Two proposed lower bounds for Ho³⁷⁺

In atomic units and in the continuum, 30 electrons around a fixed charge 67 have H = Σ (pᵢ²/2 − 67/rᵢ) + Σ 1/rᵢⱼ, with 435 pairs. E is the lowest energy.
Test these claims.
(a) Bazley's projection gives a pair a repulsion of at least 1072/35, from ⟨r₁₂⟩ = 35/1072. With 435 pairs added to the bare shells, E ≥ −(4489/2)·(2 + 8/4 + 18/9 + 2/16) + 435·1072/35.
(b) Two electrons in the bare 1s orbital repel by at least 1072/35, from ⟨r₁₂⟩ = 35/1072. Adding that to the bare shells, E ≥ −(4489/2)·(2 + 8/4 + 18/9 + 2/16) + 1072/35.

Final and intermediate bounds are rounded outwards (lower ones down, upper ones up). Gaps come from the printed bounds.

1. A trial state. For this bound, take the filling 1s² 2p⁶ 2s² 3d¹⁰ 3s² 3p⁶ 4f², which needn't be the atom's own. Average over determinants and drop exchange. By Newton's theorem each pair repels by at most ⟨1/r⟩ of its later member, so each subshell sees a point charge Z* and can be hydrogenic. Within a nodeless one there is a further factor 1 − C(4n, 2n)/16ⁿ, at most 5/8 for 1s, 0.73 for 2p, 0.78 for 3d and 0.81 for 4f. Some combination of hydrogenic 2p and 3p is orthogonal to the 2p already chosen, and serves as 3p with energy at most −Z*²/18; likewise for 2s and 3s.
1s²: Z* = 67 − 5/16 = 66.6875, energy −2·66.6875²/2 ≤ −4447
2p⁶: Z* = 67 − 2 − 2.5·0.73 = 63.175, energy −6·63.175²/8 ≤ −2993
2s²: Z* = 67 − 8 − 0.5 = 58.5, energy −2·58.5²/8 ≤ −855
3d¹⁰: Z* = 67 − 10 − 4.5·0.78 = 53.49, energy −10·53.49²/18 ≤ −1589
3s²: Z* = 67 − 20 − 0.5 = 46.5, energy −2·46.5²/18 ≤ −240
3p⁶: Z* = 67 − 22 − 2.5 = 42.5, energy −6·42.5²/18 ≤ −602
4f²: Z* = 67 − 28 − 0.5·0.81 = 38.595, energy −2·38.595²/32 ≤ −93
The sum gives E ≤ −10819.

2. A bound that holds. Without repulsion the levels −4489/(2n²) fill as 2, 8, 18, 2, so E ≥ −(4489/2)·(2 + 8/4 + 18/9 + 2/16) = −219961/16 ≥ −13748.

3. The claims.
(a) comes to −425 (rounded down), and is false: the trial state lies at least 10394 below it. The projection only counts pairs with both electrons in 1s, and at most one of the 435 is there.
(b) comes to −13717 (rounded down), and is sound. Bazley's projection gives Σ 1/rᵢⱼ ≥ (1072/35)n↑n↓ for the 1s occupations, and avoiding it by a move to n = 4 costs 67335/32.

Result: −13717 ≤ E ≤ −10819. Relative to the trial state's total binding, 10819, the gaps are 27.1% (no repulsion) and 26.8% (claim (b)).